Metropolis dynamics of an Ising chain with a three-spin coupling

Each site of an infinite chain has a spin + or −. A configuration's weight has a factor 2 for each triple of consecutive spins whose product is +. Each site flips at the rate min(1, new weight/old weight). Bound the generator's gap Δ in equilibrium.

All bounds are rounded outwards (lower ones down, upper ones up). The percentage width comes from the printed bounds, as does the percentage after “at least”, which is rounded down.

Minus the generator is H = Σhᵢ, where hᵢ flips site i (the dot), and is a projector times the sum g of its two rates:
context | + → − | − → + | g
++·++ −−·−− | 1/8 | 1 | 9/8
++·+− ++·−− +−·−− −+·++ −−·++ −−·−+ | 1/2 | 1 | 3/2
++·−+ +−·++ +−·−+ −+·+− −+·−− −−·+− | 1 | 1/2 | 3/2
+−·+− −+·−+ | 1 | 1/8 | 9/8

Path coupling gives Δ ≥ κ if a one-site difference between two copies always heals faster, by κ, than it spreads. It spreads to a neighbour at the difference of that neighbour's two flip rates. The worst contexts, one for each net rate:
context | healing rate | spreading rates at offsets −2,−1,1,2 | net
++++·++−− | 9/8 | 3/8, 7/8, 1/2, 1/2 | −9/8
+++−·+−−− | 9/8 | 1/2, 1/2, 7/8, 1/2 | −5/4
++++·++++ | 9/8 | 3/8, 7/8, 7/8, 3/8 | −11/8
++++·+++− | 9/8 | 3/8, 7/8, 7/8, 1/2 | −3/2
++−−·−−++ | 9/8 | 1/2, 7/8, 7/8, 1/2 | −13/8
So it fails.

On 2 free sites (in parentheses) between fixed ones, the nonzero blocks of H are
++(++,+−,−+,−−)++ (and 3 more with this spectrum): [[2,−1,−1,0], [−8,16,0,−8], [−8,0,16,−8], [0,−4,−4,8]]/8, characteristic polynomial x(x − 2)(4x² − 13x + 6), eigenvalues 0, (13 − √73)/8, 2, (13 + √73)/8
++(++,+−,−+,−−)+− (and 3 more with this spectrum): [[5,−4,−1,0], [−8,16,0,−8], [−8,0,16,−8], [0,−4,−1,5]]/8, eigenvalues 0, 5/8, 2, 21/8
++(++,+−,−+,−−)−+ (and 7 more with this spectrum): [[3,−2,−1,0], [−1,2,0,−1], [−2,0,4,−2], [0,−2,−1,3]]/2, eigenvalues 0, 3/2 (×2), 3

On 3 free sites, the slowest blocks of H are
++(+++,++−,+−+,+−−,−++,−+−,−−+,−−−)++ (and 3 more with this spectrum): [[3,−1,−1,0,−1,0,0,0], [−8,20,0,−8,0,−4,0,0], [−8,0,24,−8,0,0,−8,0], [0,−4,−4,12,0,0,0,−4], [−8,0,0,0,20,−4,−8,0], [0,−8,0,0,−8,24,0,−8], [0,0,−4,0,−4,0,12,−4], [0,0,0,−8,0,−4,−8,20]]/8, characteristic polynomial x(4x² − 16x + 13)(64x⁵ − 824x⁴ + 3972x³ − 8774x² + 8509x − 2574), eigenvalues 0, 0.530, (4 − √3)/2, 1.94, 2.61, …
++(+++,++−,+−+,+−−,−++,−+−,−−+,−−−)+− (and 7 more with this spectrum): [[6,−4,−1,0,−1,0,0,0], [−8,20,0,−8,0,−4,0,0], [−8,0,24,−8,0,0,−8,0], [0,−4,−1,9,0,0,0,−4], [−8,0,0,0,24,−8,−8,0], [0,−8,0,0,−4,20,0,−8], [0,0,−4,0,−4,0,16,−8], [0,0,0,−8,0,−4,−4,16]]/8, eigenvalues 0, 0.655, 1.23, 1.87, 2.49, …

A short certificate, checked exactly, is M = 0.5{h₁,h₂} + 0.5{h₂,h₃} + {h₁,h₃} + ΣᵢΣ_P aᵢ(P) g(P) Pᵢ ≥ 0, where h = Σg(P) P, with one projector P for each context:
context | g | a₁, a₂, a₃ | g − Σa
++·++, −−·−− | 9/8 | 0.25, 0.4, 0.26 | 0.215
++·+− | 3/2 | 0, 0.85, 0.44 | 0.21
++·−+, +−·−−, −−·+− | 3/2 | 0.4, 0.85, 0.04 | 0.21
++·−− | 3/2 | 0.85, −0.4, 0.84 | 0.21
+−·++ | 3/2 | 0, 0.8, 0.49 | 0.21
+−·+−, −+·−+ | 9/8 | 0.26, 0.4, 0.25 | 0.215
+−·−+, −+·+−, −−·++ | 3/2 | 0.8, −0.4, 0.89 | 0.21
−+·++ | 3/2 | 0.4, 0.8, 0.09 | 0.21
−+·−−, −−·−+ | 3/2 | 0.05, 0.85, 0.39 | 0.21
The anticommutators have total weight 1 at each distance up to 2, as in H², and farther terms commute and have products ≥ 0. So the translates of M add up to at most H² − 0.21H, and Δ ≥ 0.21.

The transfer matrix on ++, +−, −+, −− is [[2,1,0,0], [0,0,1,2], [1,2,0,0], [0,0,2,1]]. From (x − 3)(x³ − 3) = 0 its top eigenvalue is 3, with eigenvector (1, 1, 1, 1). So P(+++) = 1/6, P(++−) = 1/12, P(+−+) = 1/12, P(+−−) = 1/6, P(−++) = 1/12, P(−+−) = 1/6, P(−−+) = 1/6, P(−−−) = 1/12.

Upper bounds. A test function Σₓe^(ikx)uₓ gives Δ ≤ f/S, its Dirichlet form over its variance, per site. Below, [w] is 1 where the string w occurs and 0 elsewhere. For u = [++] at k = 0, f sums probability × rate × |change|² over one direction of each move that contributes: ++(−→+)+ 1/36 × 1 × 4; ++(−→+)−+ 1/27 × 1/2 × 1; ++(−→+)−− 1/54 × 1 × 1; −+(−→+)++ 1/54 × 1 × 4; −+(−→+)+− 1/27 × 1/2 × 4; −+(−→+)−+ 2/27 × 1/8 × 1; −+(−→+)−− 1/27 × 1/2 × 1; +−(−→+)++ 1/27 × 1/2 × 1; +−(−→+)+− 2/27 × 1/8 × 1; −−(−→+)++ 1/54 × 1 × 1; −−(−→+)+− 1/27 × 1/2 × 1. S is the Fourier sum of the covariances at all distances. The best few distinct bounds from each length of string, with k the best multiple of π/2 or π/3 for each u:
u | mean | covariance at distance 0, 1, … | k | S | f | Δ ≤
spin | 0 | 1, 0, 0 | 0 | 5/4 | 28/27 | 112/135
[++] | 1/4 | 3/16, 5/48, 7/144 | 0 | 37/64 | 7/18 | 224/333
[−−] | 1/4 | 3/16, 1/48, −5/144 | 2π/3 | 1/4 | 7/36 | 7/9
[+++] | 1/6 | 5/36, 1/12, 5/108 | 0 | 23/48 | 35/108 | 140/207
[−+−] | 1/6 | 5/36, −1/36, 1/108 | 2π/3 | 5/24 | 19/108 | 38/45
[++++] | 1/9 | 8/81, 5/81, 1/27, 5/243 | 0 | 121/324 | 65/243 | 260/363
Optimizing u on 3, 4, 5, 7, 9 sites (4, 8, 16, 64, 256 parameters, 0.4 s) gives Δ ≤ 0.605, 0.580, 0.574, 0.570, 0.570 at k = 0.

Lower bounds. Let εₘ be the least nonzero level of m consecutive terms with the worst fixed boundary. Terms more than 2 apart commute, so their products are ≥ 0, and ‖h‖ ≤ 3/2. Squaring the block and adding its translates, as Knabe did, then gives Δ ≥ (mεₘ − 2² × 3/2)/(m − 2), which no length below makes positive. More flexibly, a semidefinite program makes Σᵢⱼhᵢhⱼ/(m − |i − j|) − γΣhᵢ/m + Y⊗1 − 1⊗Y ≥ 0 on the block, where Y acts on the excited states of m − 1 terms, within each class of strings that they connect. Over all translates Y cancels and only distant products are missing, so H² ≥ γH and Δ ≥ γ.
m | largest matrix | εₘ ≥ | that boundary | unknowns in Y | γ | seconds
3 | 8 | 0.5299 | ++…++ | 96 | 0.402 | 0.07
4 | 16 | 0.5237 | ++…++ | 448 | 0.472 | 0.2
5 | 32 | 0.5079 | ++…++ | 1920 | 0.526 | 2
6 | 64 | 0.5152 | ++…++ | 7936 | 0.553 | 79
7 | 128 | 0.5233 | ++…++ | – | not run | 0.1
8 | 256 | 0.5248 | ++…++ | – | not run | 0.5

What mattered at m = 5. Each version of that inequality is limited by a worst block state (uncertified), whose products at distance 0, 1, … add up to about the best γ, in units of its energy. With Y = 0 it has 16, 26, 16, 26, 16% of its energy on successive terms (averaged over degenerate states), whereas Y forces equal shares.
version | % of its energy in the leading contexts | products by distance | γ
Y = 0 | ++·++: 13, +−·+−: 13, −+·−+: 13, −−·−−: 13, the rest: 50 (100% in all before rounding) | 1.312, −0.784, −0.284, 0.018, 0.004 | 0.265
no products beyond distance 2 | ++·++: 14, +−·+−: 14, −+·−+: 14, −−·−−: 14, the rest: 44 | 1.289, −0.659, −0.206 | 0.423
full | ++·++: 10, +−·+−: 10, −+·−+: 10, −−·−−: 10, the rest: 59 (100% in all before rounding) | 1.346, −0.572, −0.304, 0.038, 0.019 | 0.526

So 0.553 ≤ Δ ≤ 0.570, a width of 3.0% of the upper bound. The level ε₈ ≤ 0.5249, with 8, 14, 11, 17, 17, 11, 14, 8% of its energy on successive terms (averaged over its degenerate states), lies at least 5.0% below Δ: the ends put it inside the bulk gap.